Vibrational levels v = 0 to 4 of ⁶⁶Zn³⁵Cl

The ²Σ⁺ state of ⁶⁶Zn³⁵Cl, not rotating and with electron spin ignored, is modelled in cm⁻¹ on the whole line by

H = −1.66 d²/dx² + V, V = 21980y² + 600y³ + 1500y⁴ + 300y⁵ + 400y⁶, y = 1 − e⁻ˣ < 1.

Here x = 1.5(r − 2.156) for a bond length r in Å, and the reduced mass 22.849 u gives the kinetic coefficient K = 1.66. V was fitted to CCSD(T)/def2-TZVPP energies from 1.96 to 2.55 Å (rms error 0.2 cm⁻¹ about its unrounded minimum) and made to keep a single well outside that range; the rounded numbers define H.

Enclose the eigenvalues E₀ < … < E₄. Could a single Morse curve have these 5 levels? All claims are about this model, not about experiment.

Bounds, including derived ones and any figure marked "at least", are rounded outwards (lower ones down, upper ones up). Unless stated otherwise, widths and differences come from the printed numbers.

A lower bound on E₄ from a trial function needs one on E₅ first. The Morse curve M = 22100(y + 0.0009)² − 6 lies under V, since V − M ≈ 5.982 − 39.78y − 120y² + 600y³ + 1500y⁴ + 300y⁵ + 400y⁶ is never negative for y ≤ 1 (Sturm's theorem). Its levels, 383.4166(v + ½) − 1.66(v + ½)² − 6, are lower bounds by the min–max principle: E₀ ≥ 185.2, E₁ ≥ 565.3, E₂ ≥ 942.1, E₃ ≥ 1315.6, E₄ ≥ 1685.7 and E₅ ≥ 2052.5.

As trial functions take φ_v = exp(−(114.97 − v)x − 115.4e⁻ˣ) L_v^(229.94 − 2v)(230.8e⁻ˣ), with L a Laguerre polynomial. They are the eigenfunctions of a Morse curve close to 22106(y + 0.000607)², and their mean energies ε and variances σ² are rational. Kato's inequalities, ε − σ²/(β − ε) ≤ E_v ≤ ε + σ²/(ε − α) for E_(v−1) ≤ α < ε < β ≤ E_(v+1), pass each level's best bound so far to its neighbour. Going down, the first step is 1690.35753 − 11.955/(2052.5 − 1690.35753) for E₄. Going up from E₀ ≤ 190.7006, the first step is 569.87781 + 4.0495/379.17721 for E₁.

v | ε | σ² | lower | upper
0 | 190.70053 | 2.082 | 190.6950 | 190.7006
1 | 569.87781 | 4.0495 | 569.8670 | 569.8885
2 | 946.21150 | 3.8084 | 946.2013 | 946.2217
3 | 1319.70401 | 4.8854 | 1319.6908 | 1319.7171
4 | 1690.35753 | 11.955 | 1690.3245 | 1690.3898

Lehmann's method uses all functions at once: if (H − λ)(H − 2052.5) is negative on a j-dimensional space, at least j levels lie between λ and 2052.5, and as at most 5 lie below that, E_(5−j) > λ. Take exp(−(110.97 + k)x − 115.4e⁻ˣ) for k = 0, …, N − 1, which span φ₀ to φ₄ at N = 5. With Ritz values from above, the widths, in parts per million of the fundamental (379.2 cm⁻¹), are as follows. The first row is the table above, and the others are taken before rounding. Only the first row's time includes optimizing the exponents.

functions | E₀ | E₁ | E₂ | E₃ | E₄ | time
one each | 15 | 57 | 54 | 69 | 170 | 500 ms
N = 5 | <0.001 | 0.032 | 5.2 | 14 | 78 | 5 ms
N = 9 | <0.001 | <0.001 | <0.001 | <0.001 | 0.76 | 9 ms
N = 13 | <0.001 | <0.001 | <0.001 | <0.001 | <0.001 | 10 ms

For v = 2, ε is provably below E_v (by 0.0010), so the mean alone would have been a false upper bound. The best of these enclosures for ⁶⁶Zn³⁵Cl, rounded outwards, are:

v | E_v | E_v − 2E_(v−1) + E_(v−2)
0 | [190.69568, 190.69569] | –
1 | [569.87781, 569.87782] | –
2 | [946.21253, 946.21254] | [−2.84743, −2.84739]
3 | [1319.70055, 1319.70056] | [−2.84672, −2.84668]
4 | [1690.34243, 1690.34244] | [−2.84616, −2.84612]

A Morse spectrum has equal second differences, so these levels are not one. Extrapolating it from the lowest three gives 6E₂ − 8E₁ + 3E₀ for v = 4. That lies in [1690.33966, 1690.33983], and is too low by at least 0.0026 cm⁻¹.

Gaps and ratios use the printed bounds unless stated. Intermediate decimals and uncertified values are each rounded from full precision.